Choosing N-representability conditions beyond P, Q and G: 8 electrons in 7 orbitals of ethylene beside the allyl anion, 3.60 Å apart

Ethylene beside the allyl anion, stacked in parallel 3.60 Å apart (atoms 1 to 6 are the first one's). Bond lengths in Å: C1–C2 1.32; C2–H6 1.08; C7–C8, C8–C9 1.37. We keep 8 electrons in 7 localized RHF/6-31G orbitals, and freeze the other 32. Filled in the mean field: 1 = σ(C2–H6), 2 = πx(C1–C2), 3 = π(C7–C8), 4 = π(C8–C9). Empty: 5 = π*(C1–C2), 6 = πx*(C7–C8–C9), 7 = σ*(C2–H6).

H = Σ h_pq E_pq + ½ Σ (pq|rs)(E_pq E_rs − δ_qr E_ps), where E_pq = a_p†a_q + b_p†b_q, and a and b annihilate up and down electrons. Our bounds are for this finite model, defined by these rounded integrals, with h_pq = h_qp, (pq|rs) = (qp|rs) = (rs|pq) and all others zero. Repulsion integrals under 3 were replaced by their mean field. All energies are in millihartree.
h11 = −2502, h22 = −1997, h33 = −1625, h44 = −1587, h55 = −1738, h66 = −1360, h77 = −1595, h12 = 21, h14 = −1, h15 = −26, h17 = −156, h23 = 26, h24 = −4, h25 = 203, h34 = −114, h35 = −20, h36 = 54, h37 = −3, h45 = 27, h46 = 71, h57 = −3
(11|11) = 689, (11|22) = 370, (11|33) = 148, (11|44) = 129, (11|55) = 394, (11|66) = 138, (11|77) = 644, (22|22) = 451, (22|33) = 149, (22|44) = 149, (22|55) = 462, (22|66) = 147, (22|77) = 371, (33|33) = 455, (33|44) = 255, (33|55) = 150, (33|66) = 381, (33|77) = 146, (44|44) = 455, (44|55) = 150, (44|66) = 381, (44|77) = 128, (55|55) = 495, (55|66) = 148, (55|77) = 396, (66|66) = 466, (66|77) = 136, (77|77) = 649
(12|12) = 19, (15|15) = 25, (17|17) = 159, (25|25) = 139, (27|27) = 12, (34|34) = 16, (35|35) = 3, (36|36) = 89, (45|45) = 3, (46|46) = 89, (57|57) = 18
(11|13) = −4, (11|23) = −7, (11|24) = 8, (11|25) = −112, (11|35) = 14, (11|45) = −18, (11|46) = −9, (22|17) = 75, (22|35) = 19, (22|36) = −3, (22|45) = −19, (22|46) = −3, (33|12) = −7, (33|15) = 8, (33|17) = 4, (33|25) = −8, (33|34) = 9, (33|35) = −23, (33|36) = 57, (33|37) = 3, (33|45) = 7, (33|46) = −66, (33|56) = −11, (33|57) = 3, (44|12) = −4, (44|15) = 5, (44|17) = 6, (44|25) = 8, (44|34) = 9, (44|35) = −7, (44|36) = −66, (44|45) = 23, (44|46) = 57, (44|56) = 11, (55|17) = 88, (55|35) = 20, (55|45) = −20, (66|12) = −6, (66|15) = 6, (66|17) = 4, (66|34) = 33, (66|35) = −16, (66|36) = −48, (66|45) = 16, (66|46) = −48, (66|57) = 3, (77|13) = −3, (77|17) = −7, (77|23) = −6, (77|24) = 8, (77|25) = −110, (77|35) = 14, (77|45) = −18, (77|46) = −8
(12|15) = −21, (12|27) = 13, (12|57) = −16, (15|27) = −15, (15|57) = 19, (17|25) = −37, (17|35) = 4, (17|45) = −5, (23|25) = 9, (24|25) = −9, (25|36) = −5, (25|46) = 5, (27|57) = −14, (34|36) = −27, (34|46) = −27, (35|36) = −7, (35|46) = 3, (36|45) = −3, (36|46) = 6, (36|56) = −7, (45|46) = 7, (46|56) = 7

How cheaply can we bound the energy E of the lowest singlet to within 0.3? The variational 2-RDM (two-electron reduced density matrix) lower bound, or bootstrap, is a semidefinite program. Its unknowns are the one- and two-body moments (expectation values), and it minimizes ⟨H⟩ under conditions that the true state meets. The moments that it finds, the minimizer, need not be those of any state. They can be taken real, and averaged over spin rotations. We start with the sum rules ⟨N⟩ = 8, ⟨E_pq N⟩ = 8⟨E_pq⟩ and ⟨S²⟩ = 0, and with ⟨O†O⟩ ≥ 0 for every O that removes two electrons (the P condition), adds two (Q) or moves one (G). At each step we try further conditions, going on to larger ones, up to a limit, if none gains much. We shortlist them by their results, and from that list keep the cheapest that meets the target, or else the cheapest that gains at least nine tenths as much as the best.

For orbital 1, say, α1 = a1†a1, β1 = b1†b1, α1′ = 1 − α1, n1 = E11, m1 = 2 − n1, S1 is its spin, and z1, s1 and d1 project on zero, single and double occupation. A configuration lists the number of electrons in each orbital. The upper bound comes from a trial state, here the lowest singlet eigenvector, at −8706.726. Its main configurations, with their weights rounded down, are 2222000 92.7%, 2022200 3.9%, 2202020 1.0%, 2220020 1.0%, 0222002 0.71%, 1122101 0.18%. Numbers are computed in floating point unless they are called proved. Proved bounds are rounded outwards. Unproved energies and gains can be off by 1 in their last digit, as we round them so that they add up. Working uses the printed numbers, an expectation value given without working uses the unrounded moments, and a 0 may be a small number rounded.

Step 1. P, Q and G give −8709.947, which leaves a gap of 3.221. We show a few of the moments, rounded, in units of 10⁻⁴. We mostly pick ones that differ a lot from the trial state's, or that a test below depends on.
moment | meaning | trial state | minimizer
d7 | σ*(C2–H6) doubly occupied | 77 | 97
m1n6 | holes in σ(C2–H6) times electrons in πx*(C7–C8–C9) | 8 | 194
m3n6 | holes in π(C7–C8) times electrons in πx*(C7–C8–C9) | 443 | 526
m4n6 | holes in π(C8–C9) times electrons in πx*(C7–C8–C9) | 435 | 524
n5n6 | electrons in π*(C1–C2) times electrons in πx*(C7–C8–C9) | 45 | 351
S5·S7 | spin correlation of π*(C1–C2) and σ*(C2–H6) | −14 | −21
E71² | a pair from σ(C2–H6) to σ*(C2–H6) | −1747 | −1858
Against the trial state, the minimizer changes the terms of H that move no electrons by +4.97. Among the others, it saves most on moving a pair from σ(C2–H6) to σ*(C2–H6) (−1.77), then two electrons from σ(C2–H6) and πx(C1–C2) to π*(C1–C2) and σ*(C2–H6) (−1.14), then a pair from π(C8–C9) to πx*(C7–C8–C9) (−0.77).
With K = n5 + n6 + n7 electrons excited, ⟨K(K − 1)⟩/⟨K⟩ would be 1 for double excitations alone. It is 1.07 in the trial state and 1.62 in the minimizer, whose excitations come in larger bunches.

To find the numbered tests, we scan thousands of simple inequalities at the minimizer, and pick a few that it breaks, favouring short ones with a large estimated gain. For contrast, we sometimes add one that it meets.

(1) X = m3 + m4 − n6, or 4 less the electrons in π(C7–C8), π(C8–C9) and πx*(C7–C8–C9), takes integer values, so X² ≥ X.
⟨X⟩ = ⟨m3 + m4 − n6⟩ = 283 + 281 − 465 = 99
⟨X²⟩ = ⟨m3 + m4 + n6 + 2 z3 + 2 z4 + 2 d6 + 2 m3m4 − 2 m3n6 − 2 m4n6⟩ = 283 + 281 + 465 + 2(126) + 2(125) + 2(226) + 2(75) − 2(526) − 2(524) = 33
⟨½X(X − 1)⟩ = ½(33) − ½(99) = −33, which is impossible. The trial state gives 0.3.

(2) X = α5 + α7 − β7 takes integer values, so X(X − 1) ≥ 0.
⟨½X(X − 1)⟩ = ⟨β7 + α5α7 − α5β7 − α7β7⟩ = 101 + 12 − 25 − 97 = −9, which is impossible. The trial state gives 0.8.

Erdahl's T1 condition is ⟨O†O + OO†⟩ ≥ 0 for any sum O of products of three annihilators. The three-body terms cancel. T2 is like T1, but for products of a creator followed by two annihilators. Braces limit O to some orbitals. Three sets in braces give the orbitals for each of O's three factors. Doublet or quartet limits O to that spin. We can ask that a few orbitals have a positive reduced density matrix, with only the electron numbers and spins that the other orbitals can complete. Its higher moments are new unknowns, shared with any other condition on those orbitals.
A condition's cost is its number of Lagrange multipliers: one for an equation or inequality, and r(r + 1)/2 for each spin block with r rows, which makes 3724 for P, Q and G. Its least eigenvalue is that of its matrix at the current minimizer, in the moments' units, with a row for each distinct product of operators. Its gain is the rise in the bound when we add it and solve again. A density matrix has a row for each allowed state. Higher moments are chosen to make the least eigenvalue as large as possible, even where kept conditions share them.
To search for good orbitals for a type of condition, we estimate the gains of many choices, solve with up to three of the most promising, and list the best. Other candidates may just take the orbitals of a numbered test. In all we solve with 14 conditions, and list 8.
condition | cost | least eigenvalue | gain
(2) alone | 1 | – | 0.165
density matrix of {5,7} | 15 | −2.4 | 0.167
(1) for every choice of orbitals | 35 | – | 0.352
T2 on {5,7} | 39 | −9.5 | 0.167
doublet T2 on {2,4,5}†{1,7}{1,7} | 78 | −30 | 0.680
density matrix of {3,4,6} | 105 | −2.6 | 0.829
T1 on {1,2,5,7} | 220 | −29 | 1.785
quartet T2 on {1,2,5,7} | 300 | −27 | 1.677
We keep T1 on {1,2,5,7}, and the gap falls to 1.436.

Step 2. The unit is now 10⁻⁵.
moment | meaning | trial state | minimizer
m2n5 | holes in πx(C1–C2) times electrons in π*(C1–C2) | 16394 | 16724
n5n6 | electrons in π*(C1–C2) times electrons in πx*(C7–C8–C9) | 452 | 3976
n6n7 | electrons in πx*(C7–C8–C9) times electrons in σ*(C2–H6) | 78 | 2597
S1·S2 | spin correlation of σ(C2–H6) and πx(C1–C2) | −140 | −186
E51E72 | electrons from σ(C2–H6) to π*(C1–C2) and from πx(C1–C2) to σ*(C2–H6) | 3049 | 3866
⟨K(K − 1)⟩/⟨K⟩ is 1.89, against 1.07 in the trial state.

(3) X = n5 − m2, the electrons in πx(C1–C2) and π*(C1–C2) less 2, takes integer values, so X² ≥ X.
⟨X⟩ = ⟨n5 − m2⟩ = 8841 − 8402 = 439
⟨X²⟩ = ⟨m2 + n5 + 2 z2 + 2 d5 − 2 m2n5⟩ = 8402 + 8841 + 2(4044) + 2(4187) − 2(16724) = 257
⟨½X(X − 1)⟩ = ½(257) − ½(439) = −91, which is impossible. The trial state gives 25.3. Mixing in 91/116.3 ≈ 78% of the trial state would repair it, so alone it can close at most that much of the gap.

(4) W = 2 S1·S2 + S1·S7 vanishes unless σ(C2–H6) has an unpaired electron. If only orbital 2 has one too, W ≥ −3/2, and if only 7 has, W ≥ −¾. If both have, W is ¾ in the quartet and −¾ ± ½√3 in the doublets. So, rounding down, W ≥ −(13/8) s1.
⟨(13/8) s1 + 2 S1·S2 + S1·S7⟩ = (13/8)(215) + 2(−186) + (−45) ≈ −68, which is impossible. The trial state gives 13. So alone it can close at most 68/81 ≈ 84% of the gap.

We solve with 16 conditions, and list 9.
condition | cost | least eigenvalue | gain
(4) alone | 1 | – | 0.035
(3) alone | 1 | – | 0.095
(3) for every choice of orbitals | 21 | – | 0.095
T1 on {3,4,6} | 37 | −163 | 0.471
T2 on {1,2} | 39 | −18 | 0.024
doublet T2 on {3,6}†{3,6}{4,6} | 105 | −74 | 0.060
quartet T2 on {3,4,6}†{3,5,6}{4,5,6} | 171 | −242 | 0.272
(4) for every choice of orbitals | 210 | – | 0.035
quartet T2 on {1,2,5,7} | 300 | −42 | 0.109
The last addition has cut the gain of quartet T2 on {1,2,5,7} from 1.677 to 0.109. We keep T1 on {3,4,6}, and the gap falls to 0.965.

Step 3. The unit is now 10⁻⁴.
moment | meaning | trial state | minimizer
z1 | σ(C2–H6) empty | 79 | 81
m1n6 | holes in σ(C2–H6) times electrons in πx*(C7–C8–C9) | 8 | 326
n6n7 | electrons in πx*(C7–C8–C9) times electrons in σ*(C2–H6) | 8 | 321
S1·S2 | spin correlation of σ(C2–H6) and πx(C1–C2) | −14 | −16
E71E52 | electrons from σ(C2–H6) to σ*(C2–H6) and from πx(C1–C2) to π*(C1–C2) | 557 | 609
⟨K(K − 1)⟩/⟨K⟩ is 1.93, against 1.07 in the trial state.

(5) The spin of πx(C1–C2) can couple to σ(C2–H6) only while that holds one electron, and S1·S2 is −¾ in a singlet and ¼ in a triplet. So S1·S2 ≥ −¾ s1.
⟨¾ s1 + S1·S2⟩ = ¾(17) + (−16) = −3.25, which is impossible. The trial state gives 1.2. So alone it can close at most 3.25/4.45 ≈ 73% of the gap.

We solve with 22 conditions, and list 10.
condition | cost | least eigenvalue | gain
(5) alone | 1 | – | 0.034
density matrix of {1,2} | 15 | −0.59 | 0.034
T2 on {1,2} | 39 | −2.4 | 0.034
doublet T2 on {4,5}†{5,7}{1,2,4} | 300 | −21 | 0.076
quartet T2 on {1,2,5,7} | 300 | −4.4 | 0.157
density matrices of {1,2,5}, {1,2,7} and {1,5,7} | 315 | −0.27 | 0.181
density matrices of {1,2,5}, {1,2,7}, {1,5,7} and {3,5,6} | 420 | −2.1 | 0.240
T2 on {1,2,7} | 423 | −4.0 | 0.129
quartet T2 on {3,4,5,6}†{2,4,5,6}{3,4,5,6} | 820 | −31 | 0.286
T1 on {2,3,4,5,6} | 875 | −34 | 0.333
The last addition has raised the gain of quartet T2 on {1,2,5,7} from 0.109 to 0.157. We keep T1 on {2,3,4,5,6}, and the gap falls to 0.632.

Step 4.
moment | meaning | trial state | minimizer
m1n6 | holes in σ(C2–H6) times electrons in πx*(C7–C8–C9) | 8 | 297
m1n7 | holes in σ(C2–H6) times electrons in σ*(C2–H6) | 328 | 335
m2n7 | holes in πx(C1–C2) times electrons in σ*(C2–H6) | 35 | 29
n6n7 | electrons in πx*(C7–C8–C9) times electrons in σ*(C2–H6) | 8 | 301
E71E52 | electrons from σ(C2–H6) to σ*(C2–H6) and from πx(C1–C2) to π*(C1–C2) | 557 | 600
Against the trial state, the minimizer changes the terms of H that move no electrons by +1.24. Among the others, it saves most on moving two electrons from σ(C2–H6) and πx(C1–C2) to π*(C1–C2) and σ*(C2–H6) (−0.31), then a pair from π(C8–C9) to πx*(C7–C8–C9) (−0.22), then a pair from σ(C2–H6) to σ*(C2–H6) (−0.18).
⟨K(K − 1)⟩/⟨K⟩ is 1.76, against 1.07 in the trial state.

(6) This tests the amplitude for moving a pair from σ(C2–H6) to πx(C1–C2) with the T2 operators u = b2†a1a7 and v = b1†a2a7, writing (u,v) for ⟨u†v + vu†⟩.
(u,u) = ⟨α1β2′α7 + α1′β2α7′⟩ = ⟨α1′ − α1′β2′ − α1′α7 + β2′α7⟩ = 90 − 12 − 85 + 8 = 1
(v,v) = ⟨β1′α2α7 + β1α2′α7′⟩ = ⟨α2′ − β1′α2′ + β1′α7 − α2′α7⟩ = 419 − 12 + 82 − 6 = 483
(u,v) = ⟨−a2†b2†b1a1⟩ = −37
For O = 13u + v, (O,O) = 169(1) + 483 + 26(−37) = −310, which is impossible. The trial state gives 23.

T2′ extends T2 by letting each of its two squares add its own single annihilators, on any of the same orbitals, to O.
We solve with 33 conditions, and list 12. From a long list like this one we also drop some at random, but never the best of all.
condition | cost | least eigenvalue | gain
density matrix of {1,2,7} | 105 | −0.13 | 0.060
T2 on {4,5}†{1,2}{5,7} | 172 | −30 | 0.112
density matrices of {1,2,7} and {1,5,7} | 210 | −0.13 | 0.074
(6) for every choice of orbitals | 210 | – | 0.056
quartet T2 on {1,2,4}†{1,4,5,7}{2,4,5,7} | 465 | −27 | 0.143
T2′ on {1,2,7} | 606 | −2.0 | 0.058
doublet T2 on {2,4,7}†{5,7}{1,2,4} | 666 | −31 | 0.089
density matrix of {3,4,5,6} | 902 | −0.60 | 0.164
doublet T2 on {1,4,7}†{1,2,7}{1,2,4,5} | 1830 | −35 | 0.164
T2′ on {1,4,7}†{1,7}{2,3,4,5} | 2130 | −20 | 0.171
T1 on {1,2,3,4,5,7} | 2695 | −35 | 0.252
T2′ on {1,2,4,7}†{2,5,7}{1,2,4,5} | 4761 | −48 | 0.225
We keep T1 on {1,2,3,4,5,7}, and the gap falls to 0.380.

Step 5. The unit is now 10⁻⁵.
moment | meaning | trial state | minimizer
d7 | σ*(C2–H6) doubly occupied | 772 | 788
m1n6 | holes in σ(C2–H6) times electrons in πx*(C7–C8–C9) | 80 | 2992
m2n7 | holes in πx(C1–C2) times electrons in σ*(C2–H6) | 346 | 277
n6n7 | electrons in πx*(C7–C8–C9) times electrons in σ*(C2–H6) | 78 | 2894
E71E52 | electrons from σ(C2–H6) to σ*(C2–H6) and from πx(C1–C2) to π*(C1–C2) | 5569 | 5972
⟨K(K − 1)⟩/⟨K⟩ is 1.59, against 1.07 in the trial state.

(7) This tests the amplitude for moving a pair from σ(C2–H6) to πx(C1–C2) with the T2 operators u = b2†a1a7, v = b1†a2a7 and w = b6†a6a7.
(u,u) = ⟨α1β2′α7 + α1′β2α7′⟩ = ⟨α1′ − α1′β2′ − α1′α7 + β2′α7⟩ = 895 − 122 − 849 + 80 = 4
(v,v) = ⟨β1′α2α7 + β1α2′α7′⟩ = ⟨α2′ − β1′α2′ + β1′α7 − α2′α7⟩ = 4181 − 122 + 818 − 58 = 4819
(w,w) = ⟨α6β6′α7 + α6′β6α7′⟩ = ⟨β6 − α6β6 + α6α7 − β6α7⟩ = 2245 − 2160 + 734 − 713 = 106
(u,v) = ⟨−a2†b2†b1a1⟩ = −312
(u,w) = ⟨−a6†b2†b6a1⟩ = −7
(v,w) = ⟨−a2†b6†b1a6⟩ = −7
For O = 19u + v + w, (O,O) = 361(4) + 4819 + 106 + 38(−312) + 38(−7) + 2(−7) = −5767, which is impossible. The trial state gives 300.

(8) W = 2 S5·S7 + S1·S7 vanishes unless σ*(C2–H6) has an unpaired electron. If only orbital 5 has one too, W ≥ −3/2, and if only 1 has, W ≥ −¾. If both have, W is ¾ in the quartet and −¾ ± ½√3 in the doublets. So, rounding down, W ≥ −(13/8) s7.
⟨(13/8) s7 + 2 S5·S7 + S1·S7⟩ = (13/8)(206) + 2(−151) + (−47) = −14.25, which is impossible. The trial state gives 12.8. So alone it can close at most 14.25/27.05 ≈ 53% of the gap.

(9) An orbital that is empty or doubly occupied acts as a spin ½ (Anderson's pseudospin), which adding a pair flips. W = ¼[(n1 − 1)(n4 − 1) − (E14² + E41²)] is a product of the pseudospins of σ(C2–H6) and π(C8–C9). It is ¼ or −¾ if neither is singly occupied, and otherwise 0. So W ≤ ¼(1 − s1).
⟨¼(1 − s1) − W⟩ = ⟨¼ m4 + ½ z1 − ¼ m1m4 + ½ E41²⟩ = ¼(2276) + ½(796) − ¼(2106) + ½(10) = 445.5, so it holds. The trial state gives 945.

We solve with 16 conditions, and list 11.
condition | cost | least eigenvalue | gain
(7) alone | 1 | – | 0.008
(8) alone | 1 | – | 0.002
(8) for every choice of orbitals | 210 | – | 0.004
density matrix of {1,2,6,7} | 902 | −14 | 0.047
density matrix of {3,4,5,6} | 902 | −3.1 | 0.086
T2 on {1,2,5,7} | 2380 | −24 | 0.048
quartet T2 on {1,2,5,7}†{1,3,4,5,6,7}{2,3,4,5,6,7} | 3570 | −111 | 0.050
quartet T2 on {3,4,5,6}†{1,3,4,5,6,7}{2,3,4,5,6,7} | 3570 | −385 | 0.072
T2 on {2,3,4,5,6,7}†{3,4,6}{2,3,4,6} | 4761 | −533 | 0.040
all of T1 | 6958 | −579 | 0.040
T2′ on {3,5,6,7}†{3,4,6,7}{2,3,4,5,6,7} | 11466 | −995 | 0.097
We keep the density matrix of {3,4,5,6}, and the gap falls to 0.294.

These five additions cost 4729, and meet the target. Leaving out each addition in turn would lose 0.000, 0.000, 0.015, 0.174 and 0.086. So T1 on {1,2,5,7}, the costliest that the target can spare, could now be dropped, which would save 220 and leave a gap of 0.294. For comparison, P, Q and G would leave 0.340 with all of T1 at a cost of 6958, or 0.029 with all of T2′ at a cost of 74781.

For the conditions that we kept, the Lagrange multipliers write H as a constant plus terms with nonnegative expectation values (a sum-of-squares certificate, too long to print). Rounding them and the trial state, checking in exact arithmetic and rounding the result outwards proves −8707.021 ≤ E ≤ −8706.726.
Evaluating the certificate in the trial state shows where the remaining gap is, rounded so as to add up: 0.001 in P, 0.016 in Q, 0.165 in G, 0.004 in T1 on {2,3,4,5,6}, 0.087 in T1 on {1,2,3,4,5,7} and 0.021 in the density matrix of {3,4,5,6}. The other conditions have under 0.001 each.